Anticommuting sets for the Majorana–Hubbard model on a graph of eight sites and eight bonds

The γᵢ are Hermitian, with γᵢγⱼ + γⱼγᵢ = 2δᵢⱼ, and act on 16 states, of both fermion parities. A string is a Hermitian product such as iγ₁γ₂, and squares to 1. Enclose the lowest eigenvalue E₀ of
  (a) H = iγ₁γ₂ + iγ₂γ₃ + iγ₂γ₄ + iγ₃γ₅ + iγ₃γ₆ + iγ₄γ₆ + iγ₄γ₇ + iγ₆γ₈ + 2γ₂γ₃γ₄γ₆
  (b) H = 2iγ₁γ₂ + 2iγ₂γ₃ + 2iγ₂γ₄ + 2iγ₃γ₅ + 2iγ₃γ₆ + 2iγ₄γ₆ + 2iγ₄γ₇ + 2iγ₆γ₈ − γ₂γ₃γ₄γ₆

Bounds are rounded outwards (lower ones down, upper ones up). Percentages come from the rounded numbers as printed.

(a) Giving each term its own lowest eigenvalue, E₀ ≥ −10. These terms anticommute:
  iγ₁γ₂ with iγ₂γ₃, iγ₂γ₄, γ₂γ₃γ₄γ₆
  iγ₂γ₃ with iγ₂γ₄, iγ₃γ₅, iγ₃γ₆
  iγ₂γ₄ with iγ₄γ₆, iγ₄γ₇
  iγ₃γ₅ with iγ₃γ₆, γ₂γ₃γ₄γ₆
  iγ₃γ₆ with iγ₄γ₆, iγ₆γ₈
  iγ₄γ₆ with iγ₄γ₇, iγ₆γ₈
  iγ₄γ₇ with γ₂γ₃γ₄γ₆
  iγ₆γ₈ with γ₂γ₃γ₄γ₆
A sum Σ aP of mutually anticommuting strings squares to Σ a², so it is at least −√(Σ a²). Splitting the terms into such groups,
  iγ₂γ₃ + iγ₃γ₅ + iγ₃γ₆ ≥ −√(1 + 1 + 1) = −√3
  iγ₂γ₄ + iγ₄γ₆ + iγ₄γ₇ ≥ −√(1 + 1 + 1) = −√3
  2γ₂γ₃γ₄γ₆ + iγ₆γ₈ ≥ −√(4 + 1) = −√5
  iγ₁γ₂ ≥ −1
and E₀ ≥ −1 − 2√3 − √5 ≥ −6.7002.

Putting a = ⟨P⟩ gives Σ⟨P⟩² ≤ 1 on any such set. These inequalities can be added with weights, even where the sets overlap. The weighted sets
  1 × {iγ₁γ₂, iγ₂γ₃, iγ₂γ₄}
  5 × {iγ₂γ₃, iγ₃γ₅, iγ₃γ₆}
  4 × {iγ₁γ₂, γ₂γ₃γ₄γ₆}
  5 × {iγ₂γ₄, iγ₄γ₆, iγ₄γ₇}
  1 × {iγ₃γ₆, iγ₄γ₆, iγ₆γ₈}
  4 × {iγ₆γ₈, γ₂γ₃γ₄γ₆}
add up to 5⟨iγ₁γ₂⟩² + 6⟨iγ₂γ₃⟩² + 6⟨iγ₂γ₄⟩² + 5⟨iγ₃γ₅⟩² + 6⟨iγ₃γ₆⟩² + 6⟨iγ₄γ₆⟩² + 5⟨iγ₄γ₇⟩² + 5⟨iγ₆γ₈⟩² + 8⟨γ₂γ₃γ₄γ₆⟩² ≤ 20. By Cauchy–Schwarz, with each squared coupling divided by its coefficient in that sum,
  ⟨H⟩² ≤ 20·(1/5 + 1/6 + 1/6 + 1/5 + 1/6 + 1/6 + 1/5 + 1/5 + 4/8) = 118/3,
so E₀ ≥ −6.2717.

For an upper bound, start from the state with iγ₁γ₂ = iγ₃γ₅ = iγ₄γ₇ = iγ₆γ₈ = −1. With c = cos θ and s = sin θ, U = exp(iθG/2) has U†PU = cP + i·sPG if P anticommutes with G. Apply U in turn for
  G = γ₂γ₃γ₆γ₇, c₁ = 15/17, s₁ = −8/17
  G = iγ₃γ₈, c₂ = 24/25, s₂ = 7/25
  G = iγ₂γ₅, c₃ = 24/25, s₃ = 7/25
  G = iγ₆γ₇, c₄ = 15/17, s₄ = −8/17
Only products of the fixed strings have nonzero means in the starting state, so ⟨iγ₁γ₂⟩ = −c₁c₃ = −72/85, ⟨iγ₂γ₃⟩ = −c₁c₂s₃ = −504/2125, ⟨iγ₂γ₄⟩ = 0, ⟨iγ₃γ₅⟩ = −c₁c₂c₃ = −1728/2125, ⟨iγ₃γ₆⟩ = −c₁s₂c₄ = −63/289, ⟨iγ₄γ₆⟩ = c₁s₄ = −120/289, ⟨iγ₄γ₇⟩ = −c₁c₄ = −225/289, ⟨iγ₆γ₈⟩ = −c₁c₂c₄ = −216/289, ⟨γ₂γ₃γ₄γ₆⟩ = s₁c₂c₃c₄ + c₂s₃s₄ = −91968/180625. This gives ⟨H⟩ = −72/85 − 504/2125 − 1728/2125 − 63/289 − 120/289 − 225/289 − 216/289 + 2·(−91968/180625) ≤ −5.0749.

Hence −6.2717 ≤ E₀ ≤ −5.0749, a gap of 24% of the trial energy's depth below the spectrum's mean (at 0). Numerically (uncertified) E₀ ≈ −5.4641, so the lower bound has 67% of the slack. In the numerical ground state the sets have Σ⟨P⟩² ≈ 0.94, 0.94, 0.80, 0.94, 0.94, 0.80. Equality in the bound would need, among other things, ⟨γ₂γ₃γ₄γ₆⟩ ≈ −0.80, ⟨iγ₂γ₄⟩ ≈ −0.53 and ⟨iγ₃γ₆⟩ ≈ −0.53, where that state has −0.58, −0.11 and −0.11.

(b) Term by term, E₀ ≥ −17. Grouping the terms,
  2iγ₂γ₃ + 2iγ₃γ₅ + 2iγ₃γ₆ ≥ −√(4 + 4 + 4) = −2√3
  2iγ₂γ₄ + 2iγ₄γ₆ + 2iγ₄γ₇ ≥ −√(4 + 4 + 4) = −2√3
  −γ₂γ₃γ₄γ₆ + 2iγ₆γ₈ ≥ −√(1 + 4) = −√5
  2iγ₁γ₂ ≥ −2
and E₀ ≥ −2 − 4√3 − √5 ≥ −11.1643.

The weighted sets
  2 × {iγ₁γ₂, iγ₂γ₃, iγ₂γ₄}
  3 × {iγ₂γ₃, iγ₃γ₅, iγ₃γ₆}
  1 × {iγ₁γ₂, γ₂γ₃γ₄γ₆}
  3 × {iγ₂γ₄, iγ₄γ₆, iγ₄γ₇}
  2 × {iγ₃γ₆, iγ₄γ₆, iγ₆γ₈}
  1 × {iγ₆γ₈, γ₂γ₃γ₄γ₆}
add up to 3⟨iγ₁γ₂⟩² + 5⟨iγ₂γ₃⟩² + 5⟨iγ₂γ₄⟩² + 3⟨iγ₃γ₅⟩² + 5⟨iγ₃γ₆⟩² + 5⟨iγ₄γ₆⟩² + 3⟨iγ₄γ₇⟩² + 3⟨iγ₆γ₈⟩² + 2⟨γ₂γ₃γ₄γ₆⟩² ≤ 12. By Cauchy–Schwarz,
  ⟨H⟩² ≤ 12·(4/3 + 4/5 + 4/5 + 4/3 + 4/5 + 4/5 + 4/3 + 4/3 + 1/2) = 542/5,
so E₀ ≥ −10.4116.

For an upper bound, start from the state with iγ₁γ₂ = iγ₃γ₅ = iγ₄γ₇ = iγ₆γ₈ = −1. Apply U in turn for
  G = iγ₂γ₇, c₁ = 15/17, s₁ = 8/17
  G = iγ₅γ₆, c₂ = 15/17, s₂ = 8/17
  G = iγ₁γ₃, c₃ = 12/13, s₃ = −5/13
  G = iγ₄γ₈, c₄ = 24/25, s₄ = 7/25
Then ⟨iγ₁γ₂⟩ = −c₁c₃ = −180/221, ⟨iγ₂γ₃⟩ = c₁s₃ = −75/221, ⟨iγ₂γ₄⟩ = −s₁c₄ = −192/425, ⟨iγ₃γ₅⟩ = −c₂c₃ = −180/221, ⟨iγ₃γ₆⟩ = −s₂c₃ = −96/221, ⟨iγ₄γ₆⟩ = −c₂s₄ = −21/85, ⟨iγ₄γ₇⟩ = −c₁c₄ = −72/85, ⟨iγ₆γ₈⟩ = −c₂c₄ = −72/85, ⟨γ₂γ₃γ₄γ₆⟩ = s₁s₂c₃c₄ + c₁c₂s₃s₄ = 621/5525. This gives ⟨H⟩ = 2·(−180/221) + 2·(−75/221) + 2·(−192/425) + 2·(−180/221) + 2·(−96/221) + 2·(−21/85) + 2·(−72/85) + 2·(−72/85) − 621/5525 ≤ −9.7037.

Hence −10.4116 ≤ E₀ ≤ −9.7037, a gap of 7.3% of the trial energy's depth below the spectrum's mean (at 0). Numerically E₀ ≈ −9.7446, so the lower bound has 94% of the slack. In the ground state the sets have Σ⟨P⟩² ≈ 0.97, 0.97, 0.73, 0.97, 0.97, 0.73. Equality in the bound would need, among other things, ⟨γ₂γ₃γ₄γ₆⟩ ≈ 0.58, ⟨iγ₂γ₃⟩ ≈ −0.46 and ⟨iγ₄γ₆⟩ ≈ −0.46, where that state has 0.17, −0.27 and −0.27.